Ising model on the hcp lattice, with J₁, J₁′, J₂, J₄′, J₅ and h

The infinite hcp lattice consists of the integer points (x, y, z) with x − y ≡ 0 mod 3 for even z and x − y ≡ 1 mod 3 for odd z, with metric R² = x² + xy + y² + 2z². Each site has a spin σ = ±1, and H = Σ J σᵢσⱼ − Σ h σᵢ, counting each pair once, with couplings labelled by symmetry class.

class | R² | example | pairs per site
1 | 3 | (0,0,0) to (1,1,0), Δz = 0 | 3
1′ | 3 | (0,0,0) to (1,0,1), Δz = ±1 | 3
2 | 6 | (0,0,0) to (0,2,1) | 3
4′ | 9 | (0,0,0) to (3,0,0), Δz = 0 | 3
5 | 11 | (0,0,0) to (1,1,2) | 6

Bound the ground-state energy per site, E₀, for (J₁, J₁′, J₂, J₄′, J₅, h) = (3, 1, 1, 1, 1, 11), (4, 2, 1, −2, −1, 5), (6, 1, 1, −1, 1, 7) and (3, 1, 2, 1, −1, 15).

With spatial averages M = ⟨σ⟩ and C = ⟨σᵢσⱼ⟩, the energy per site is E = 3J₁C₁ + 3J₁′C₁′ + 3J₂C₂ + 3J₄′C₄′ + 6J₅C₅ − hM. An inequality that holds in every state of a small cluster can be averaged over all the cluster's symmetry images. That makes it a linear constraint on these moments in any configuration, periodic or not. Below, a, b, c, … are the values on a cluster's sites, in order, and brackets give the classes of their pairs. Each step adds a constraint that the last optimum violates, and minimizes E again. The steps were picked from a wider search, with the final certificate known.

For (3, 1, 1, 1, 1, 11), E = −11M + 9C₁ + 3C₁′ + 3C₂ + 3C₄′ + 6C₅. Term by term, E ≥ −35 at the moments (M, C₁, C₁′, C₂, C₄′, C₅) = (1, −1, −1, −1, −1, −1).
On the pair a (0,0,0), b (3,0,0) [in class 4′], L₁ = ⟨(1−a)(1−b)⟩ = 1 − 2M + C₄′ ≥ 0. It was −2 at the last optimum; now linear programming gives E ≥ −29 at (1, −1, −1, −1, 1, −1).
On (0,0,0), (1,0,1) [in class 1′], L₂ = ⟨(1−a)(1−b)⟩ = 1 − 2M + C₁′ ≥ 0. It was −2; now E ≥ −24 at (0, −1, −1, −1, −1, −1).
On the equilateral triangle a (0,0,0), b (1,1,0), c (−1,2,0) [all pairs in class 1], ⟨(a+b+c)²⟩ = 3 + 6C₁ ≥ 1, as the sum is odd, so L₃ = 1 + 3C₁ ≥ 0. It was −2; now E ≥ −18 at (0, −1/3, −1, −1, −1, −1).
On (0,0,0), (3,0,0), (1,0,1) [ac in class 1′; bc in 2; ab in 4′], (a+b+c)² ≥ 1 gives L₄ = 1 + C₁′ + C₂ + C₄′ ≥ 0. It was −2; now E ≥ −35/2 at (1/2, −1/3, 0, −1, 0, −1).
On the tetrahedron a (0,0,0), b (3,0,0), c (2,−1,2), d (1,1,2) [cd in 1; ab in 4′; ac, ad, bc, bd in 5], ⟨(a+b+c+d−1)²⟩ = 5 − 8M + 2C₁ + 2C₄′ + 8C₅ ≥ 1, so L₅ = 2 − 4M + C₁ + C₄′ + 4C₅ ≥ 0. It was −13/3; now E ≥ −11 at (1/2, −1/3, 0, −1, 0, 1/12).
On the square a (0,0,0), b (1,1,0), c (−1,1,1), d (0,2,1) [ab, cd in 1; ac, bd in 1′; ad, bc in 2], ⟨(a+b+c+d−1)²⟩ = 5 − 8M + 4C₁ + 4C₁′ + 4C₂ ≥ 1, so L₆ = 1 − 2M + C₁ + C₁′ + C₂ ≥ 0. It was −4/3; now E ≥ −25/3 at (1/6, −1/3, −2/3, 1/3, −2/3, −1/12).
On (0,0,0), (3,0,0), (0,3,0) [all pairs in class 4′], (a+b+c)² ≥ 1 gives L₇ = 1 + 3C₄′ ≥ 0. It was −1; now E ≥ −8 at (0, −1/3, −1, 1/3, −1/3, −1/3).
The certificate is E + 8 = (5/3)L₃ + (1/2)L₄ + (3/2)L₅ + (5/2)L₆ + (1/3)L₇, in which no term is negative. From above, a search of periodic cells suggests σ = −1 only where x + y + z ≡ 0 mod 2 (4-site cell). Per cell 8 of 12, 4 of 12, 12 of 12, 8 of 12 and 16 of 24 pairs are antiparallel, and the moments are (0, −1/3, 1/3, −1, −1/3, −1/3), so E₀ = −8.
Relative to the ordering energy (a uniformly random configuration’s energy minus this one’s), 8, the gap went 338%, 263%, 200%, 125%, 119%, 38%, 4.2%, 0, and dropping one constraint reopens it to 42% (L₃), 8.3% (L₄), 71% (L₅), 38% (L₆) or 4.2% (L₇). The simpler choice of σ = −1 only where z ≡ 0 mod 2 (2-site cell) has moments (0, 1, −1, −1, 1, 1), so the certificate's nonzero terms are L₃ = 4, L₅ = 8 and L₇ = 4, and it lies (5/3)·4 + (3/2)·8 + (1/3)·4 = 20 above the lower bound.

For (4, 2, 1, −2, −1, 5), E = −5M + 12C₁ + 6C₁′ + 3C₂ − 6C₄′ − 6C₅. With L₁ to L₇, E ≥ −65/3 at (−2/3, −1/3, −1, −1, 1, 1).
On (0,0,0), (−1,2,0), (1,1,2) [ab in 1; ac, bc in 5], (a+b−c)² ≥ 1 gives L₈ = 1 + C₁ − 2C₅ ≥ 0. It was −4/3; now E ≥ −53/3 at (−2/3, −1/3, −1, −1, 1, 1/3).
On (0,0,0), (1,1,0), (0,2,1) [ab in 1; bc in 1′; ac in 2], (a+b+c)² ≥ 1 gives L₉ = 1 + C₁ + C₁′ + C₂ ≥ 0. It was −4/3; now E ≥ −17 at (0, −1/3, −1, 1/3, 1, 1/3).
On the sites of L₄, (a−b+c)² ≥ 1 gives L₁₀ = 1 + C₁′ − C₂ − C₄′ ≥ 0. It was −4/3; now E ≥ −15 at (0, −1/3, −1/3, −1/3, 1, 1/3).
On a (0,0,0), b (1,1,0), c (−1,2,0), d (1,0,1), e (0,2,1) [ab, ac, bc, de in 1; ad, bd, be, ce in 1′; ae, cd in 2], ⟨(a+b+c+d+e)²⟩ = 5 + 8C₁ + 8C₁′ + 4C₂ ≥ 1, so L₁₁ = 1 + 2C₁ + 2C₁′ + C₂ ≥ 0. It was −2/3; now E ≥ −127/9 at (2/9, −1/3, −1/9, −1/9, 1, 1/3).
On the regular octahedron a (0,0,0), b (1,1,0), c (−1,2,0), d (1,0,1), e (−1,1,1), f (0,2,1) [ab, ac, bc, de, df, ef in 1; ad, ae, bd, bf, ce, cf in 1′; af, be, cd in 2], ⟨(a+b+c+d+e+f−1)²⟩ = 7 − 12M + 12C₁ + 12C₁′ + 6C₂ ≥ 1, so L₁₂ = 1 − 2M + 2C₁ + 2C₁′ + C₂ ≥ 0. It was −4/9; now E ≥ −13 at (0, −1/3, −1/9, −1/9, 1, 1/3).
The certificate is E + 13 = L₃ + 3L₈ + (1/2)L₁₁ + (5/2)L₁₂ + 6(1 − C₄′). Take σ = −1 only where 2x − z ≡ 0, 3, 5 mod 6 (6-site cell). Per cell 12 of 18, 10 of 18, 10 of 18, 0 of 18 and 12 of 36 pairs are antiparallel, which matches the optimum, so E₀ = −13.
Relative to the ordering energy, 13, the gap went 67%, 36%, 31%, 15%, 8.5%, 0, and dropping one constraint reopens it to 15% (L₃), 31% (L₈), 2.6% (L₁₁) or 8.5% (L₁₂). For general couplings the multipliers are (3J₁ − 2J₁′ − 2J₂ + 3J₅)/3 on L₃, −3J₅ on L₈, J₁′ − 2J₂ on L₁₀, (2J₁′ + 2J₂ − h)/2 on L₁₁, h/2 on L₁₂ and 2J₂ − J₁′ − 3J₄′ on (1 − C₄′). Varying h alone, the proof holds for 0 ≤ h ≤ 6. Above 6 the structure is beaten by σ = −1 only where y + z ≡ 0 mod 3 (6-site cell), with moments (1/3, −1/3, 1/9, 1/9, 1, 1/3).

For (6, 1, 1, −1, 1, 7), E = −7M + 18C₁ + 3C₁′ + 3C₂ − 3C₄′ + 6C₅. With L₁ to L₁₂, E ≥ −15 at (0, −1/3, 1/3, −1, 1, −2/3).
On the sites of L₄, (b+c−a)² ≥ 1 gives L₁₃ = 1 − C₁′ + C₂ − C₄′ ≥ 0. It was −4/3; now E ≥ −41/3 at (0, −1/3, −1/9, −1/9, 1, −2/3).
On the sites of L₈, (a+b+c)² ≥ 1 gives L₁₄ = 1 + C₁ + 2C₅ ≥ 0. It was −2/3; now E ≥ −38/3 at (1/3, −1/3, 1/9, 1/9, 1, −1/3).
The certificate is E + 38/3 = (47/12)L₃ + (3/4)L₅ + 2L₁₂ + L₁₃ + (3/2)L₁₄ + (11/4)(1 − C₄′). Take σ = −1 only where x ≡ 0 mod 3 (6-site cell). Per cell 12 of 18, 8 of 18, 8 of 18, 0 of 18 and 24 of 36 pairs are antiparallel, which matches the optimum, so E₀ = −38/3.
Relative to the ordering energy, 38/3, the gap went 18%, 7.9%, 0, and dropping one constraint reopens it to 62% (L₃), 7.9% (L₅), 5.3% (L₁₂), 5.3% (L₁₃) or 7.9% (L₁₄). As C₂ = 1/9 − (5/18)L₃ − (1/6)L₅ + (1/3)L₁₂ + (2/3)L₁₃ + (1/3)L₁₄ − (5/6)(1 − C₄′), any configuration within ε of E₀ has 1/9 − (10/33)ε ≤ C₂ ≤ 1/9 + (2/3)ε.

For (3, 1, 2, 1, −1, 15), E = −15M + 9C₁ + 3C₁′ + 6C₂ + 3C₄′ − 6C₅. With L₁ to L₁₄, E ≥ −13 at (1/3, −1/3, 2/3, −2/3, −1/3, 1/3).
On the centred triangle a (0,0,0), b (3,0,0), c (1,1,0), d (0,3,0) [ac, bc, cd in 1; ab, ad, bd in 4′], ⟨(a+b+c+d−1)²⟩ = 5 − 8M + 6C₁ + 6C₄′ ≥ 1, so L₁₅ = 2 − 4M + 3C₁ + 3C₄′ ≥ 0. It was −4/3; now E ≥ −37/3 at (1/3, 1/9, 4/9, −8/9, −1/3, 5/9).
On a (1,0,−1), b (0,0,0), c (1,1,0), d (−1,2,0), e (0,3,0), f (−1,1,1), g (2,1,1), k (0,2,1) [bc, bd, cd, ce, de, fk, gk in 1; ab, ac, bf, cg, ck, df, dk, ek in 1′; ad, bk, cf, eg in 2; ae, bg, dg, ef in a further class 4, with R² = 9; be, fg in 4′; af, ag, ak in 5], ⟨(b+c+e+f+g+k−a−d−1)²⟩ = 9 − 8M + 2C₁ + 8C₂ + 4C₄′ − 6C₅ ≥ 1, so L₁₆ = 4 − 4M + C₁ + 4C₂ + 2C₄′ − 3C₅ ≥ 0. It was −28/9; now E ≥ −339/29 at (19/29, −3/29, 16/29, −4/29, 9/29, 13/29).
On (0,0,0), (1,1,0) [in class 1], L₁₇ = ⟨(1−a)(1−b)⟩ = 1 − 2M + C₁ ≥ 0. It was −12/29; now E ≥ −87/8 at (1/2, 0, 1/8, −1/8, 0, 1/2).
On a (0,0,0), b (3,0,0), c (1,0,1), d (0,2,1), e (2,−1,2), f (1,1,2), add these lines, whose means follow the arrows:
  e + f − (a + b + c + d) → −2M
  cd + ef → 2C₁
  ac − (ce + cf + df) → −2C₁′
  ad + bc → 2C₂
  ab → C₄′
  −(ae + af + be + bf) → −4C₅
  bd − de → 0, in class 4
Over 2⁶ states the least sum is −3, so L₁₈ = 3 − 2M + 2C₁ − 2C₁′ + 2C₂ + C₄′ − 4C₅ ≥ 0. It was −1/2; now E ≥ −21/2 at (1/2, 0, 0, 0, 0, 1/2).
On a (2,−1,0), b (0,0,0), c (1,1,0), d (−1,2,0), e (1,0,1), f (−1,1,1), g (0,2,1), k (0,0,2), l (1,1,2), add:
  −(a + d + k + l) − 2(b + c + e) − 3(f + g) → −16M
  2fg + ab + ac + bc + bd + cd + ef + eg + kl → 10C₁
  ae + be + bf + ce + cg + fk + gl → 7C₁′
  bg + cf + de + fl + gk → 5C₂
  2ad → 2C₄′
  −(ak + al + dk + dl) → −4C₅
Over 2⁹ states the least sum is −8, so L₁₉ = 8 − 16M + 10C₁ + 7C₁′ + 5C₂ + 2C₄′ − 4C₅ ≥ 0. It was −2; now E ≥ −19/2 at (1/2, 0, 1/3, −1/3, 0, 1/6).
On (0,0,0), (0,2,1) [in class 2], L₂₀ = ⟨(1−a)(1−b)⟩ = 1 − 2M + C₂ ≥ 0. It was −1/3; now E ≥ −37/4 at (1/4, −1/6, 1/6, −1/2, −1/6, 1/6).
The certificate is E + 37/4 = (1/16)L₁₂ + (31/120)L₁₅ + (1/15)L₁₆ + (97/120)L₁₈ + (77/120)L₁₉ + (203/240)L₂₀. Take σ = −1 only at (0,0,0), (0,3,0), (1,0,1), (1,1,2), (0,3,2), (0,2,3), with periods (2,2,0), (−2,4,0), (1,1,4) (16-site cell). Per cell 28 of 48, 20 of 48, 36 of 48, 28 of 48 and 40 of 96 pairs are antiparallel, which matches the optimum, so E₀ = −37/4.
Relative to the ordering energy, 37/4, the gap went 41%, 33%, 26%, 18%, 14%, 2.7%, 0, and dropping one constraint reopens it to 3.1% (L₁₅), 0.39% (L₁₆), 11% (L₁₈), 14% (L₁₉) or 2.7% (L₂₀). Dropping just L₁₂ costs nothing. The simpler choice of σ = −1 only at (0,0,0), (1,0,1), with periods (1,1,2), (1,1,−2), (−2,4,0) (8-site cell) has moments (1/2, 0, 1/3, 0, 0, 1/3), so the certificate's nonzero terms are L₁₂ = 2/3, L₁₆ = 1 and L₁₉ = 1, and it lies (1/16)·(2/3) + (1/15)·1 + (77/120)·1 = 3/4 above the lower bound.

The searches whose results were kept took 1 s.